Grand potential of free fermions on a three-dimensional net with coordination 3, 4, 5 and 6 at T = 1/2

The infinite net has sites A to E in each cell (r₁,r₂,r₃). The bonds are A–B(0,1,0), A–C, A–C(−1,0,0), A–D, A–E(0,0,−1), A–E(−1,0,−1), B–D, B–D(−1,0,0), C–D(0,1,0), C–E, D–E, D–E(−1,0,0) and their translates, where a bare letter means cell 0. Spinless fermions hop with the one-particle matrix h, whose elements are −1 on every bond, at zero chemical potential. With Boltzmann's constant 1, bound W = −T ln 2 − Ω, where Ω is the grand potential per site.

Bounds are rounded outwards (lower ones down, upper ones up), and the gaps between them come from the printed numbers. The factor by which the site weights grow is rounded up to a multiple of 1/2.

Over h's eigenvalues ε, Ω = ⟨ε⟩/2 − T⟨ln 2cosh(ε/2T)⟩. So W is the mean of g(x) = (1/2) ln cosh(√x) over the spectrum of x = h². As a sum of T ln(1 + x/ν²) over Matsubara frequencies ν, g has derivatives of alternating sign. The absolute entries of h map the site weights (5, 3, 4, 5, 5) to (26, 15, 20, 25, 24), at most 11/2 times as much, so x ≤ 121/4.

Summing the squares in a row of hᵏ gives the diagonal of h²ᵏ.
At A, h²: 6×1² = 6; h⁴: 6² + 7×2² + 7×1² = 71; h⁶: 13² + 4×12² + 10² + 2×5² + 5×4² + 4×3² + 13×2² + 7×1² = 1070.
At B, h²: 3×1² = 3; h⁴: 3² + 3×2² + 9×1² = 30; h⁶: 3×10² + 3×4² + 4×3² + 6×2² + 13×1² = 421.
At C, h²: 4×1² = 4; h⁴: 4² + 5×2² + 9×1² = 45; h⁶: 2×12² + 11² + 10² + 5×4² + 2×3² + 11×2² + 15×1² = 666.
At D, h²: 6×1² = 6; h⁴: 6² + 7×2² + 6×1² = 70; h⁶: 3×13² + 11² + 2×10² + 2×5² + 3×4² + 8×3² + 7×2² + 12×1² = 1038.
At E, h²: 5×1² = 5; h⁴: 5² + 6×2² + 11×1² = 60; h⁶: 2×13² + 2×12² + 10² + 6×4² + 6×3² + 9×2² + 9×1² = 921.

For k = 0, 1, …, the moments mₖ = ⟨xᵏ⟩ begin 1, 24/5, 276/5, 4116/5, 69476/5, 1264344/5, 24235848/5, 482727668/5. The means of (121/4 − x)xᵏ begin 509/20, 90, 4233/5, 55033/5, 167461, 14010558/5.

A Gauss, Radau or Lobatto rule replaces the spectrum by a few weighted nodes with the same moments up to order K, fixing none, one or both ends of x's range as nodes. The others are the roots of a polynomial that is orthogonal under the weight which vanishes at those ends. The rule integrates a Hermite interpolant of g, whose remainder has one sign, so rules with a node at 0 give lower bounds and the others upper bounds.
K = 1: Lobatto gives (509/605) g(0) + (96/605) g(121/4), so W ≥ 0.381.
   Gauss gives g(24/5), so W ≤ 0.756.
K = 2: Radau gives (67/115) g(0) + (48/115) g(23/2), so W ≥ 0.563.
   Radau gives 0.9527 g(1800/509) + 0.04730 g(121/4) ≈ 0.577 + 0.114, so W ≤ 0.691.
K = 3: Lobatto gives 0.5250 g(0) + 0.45903 g(1411/150) + 0.015936 g(121/4) ≈ 0 + 0.545 + 0.038, so W ≥ 0.583.
   Gauss, from the roots of 67x² − 1163x + 1884, gives 0.7823 g(1.808) + 0.2177 g(15.55) ≈ 0.281 + 0.354, so W ≤ 0.635.
K = 4: Radau, from the roots of 471x² − 11071x + 46540, gives 0.4168 g(0) + 0.4554 g(5.483) + 0.1278 g(18.02) ≈ 0 + 0.377 + 0.227, so W ≥ 0.604.
   Radau, from the roots of 1344597x² − 20392397x + 27386244, gives 0.7363 g(1.489) + 0.2579 g(13.68) + 0.005811 g(121/4) ≈ 0.225 + 0.388 + 0.014, so W ≤ 0.627.
K = 5: Lobatto, from the roots of x² − 21.008x + 75.320, gives 0.3831 g(0) + 0.4532 g(4.587) + 0.1614 g(16.42) + 0.002337 g(121/4) ≈ 0 + 0.331 + 0.271 + 0.006, so W ≥ 0.608.
   Gauss, from the roots of 290976x³ − 8748753x² + 61893193x − 53687604, gives 0.63882 g(1.0056) + 0.2843 g(9.272) + 0.07690 g(19.79) ≈ 0.1392 + 0.3346 + 0.1444, so W ≤ 0.619.

Gaps are relative to the last row's midpoint, W ≈ 0.614, and some odd K are skipped.
K | W ≥ | W ≤ | gap/W
6 | 0.6119 | 0.6167 | 0.78%
7 | 0.6126 | 0.6149 | 0.37%
8 | 0.6134 | 0.6146 | 0.20%
10 | 0.61379 | 0.61406 | 0.044%
12 | 0.613879 | 0.613945 | 0.011%
14 | 0.613900 | 0.613917 | 0.0028%
These rules and 14 exact moments took 0.7 s. The high-temperature series begins 6/5 − 23/10 + 686/75 − 295273/6300 ≈ −38.82, with growing terms. Over a range of T, K = 8 gives:
T | W ≥ | W ≤
2 | 0.270889 | 0.270890
1 | 0.444566 | 0.444577
1/2 | 0.6134 | 0.6146
1/4 | 0.730 | 0.742
1/8 | 0.793 | 0.822

Now reverse the hopping's sign on the A–C(−1,0,0) bonds.
At A, h²: 6×1² = 6; h⁴: 6² + 3×2² + 7×1² = 55; h⁶: 11² + 3×10² + 8² + 6² + 3×3² + 10×2² + 10×1² = 598.
At B, h²: 3×1² = 3; h⁴: 3² + 2×2² + 9×1² = 26; h⁶: 10² + 2×8² + 3×3² + 7×2² + 14×1² = 297.
At C, h²: 4×1² = 4; h⁴: 4² + 2×2² + 9×1² = 33; h⁶: 10² + 9² + 8² + 6² + 7×2² + 17×1² = 326.
At D, h²: 6×1² = 6; h⁴: 6² + 5×2² + 6×1² = 62; h⁶: 13² + 2×11² + 10² + 9² + 8² + 5×3² + 8×2² + 17×1² = 750.
At E, h²: 5×1² = 5; h⁴: 5² + 4×2² + 11×1² = 52; h⁶: 13² + 11² + 2×10² + 8² + 3×3² + 10×2² + 12×1² = 633.
The moments become 1, 24/5, 228/5, 2604/5, 6580, 446384/5, …, first differing at m₂. With the same K for both models, it takes K = 4 to prove that this lowers Ω, by W ≥ 0.631 against the old bound, W ≤ 0.627.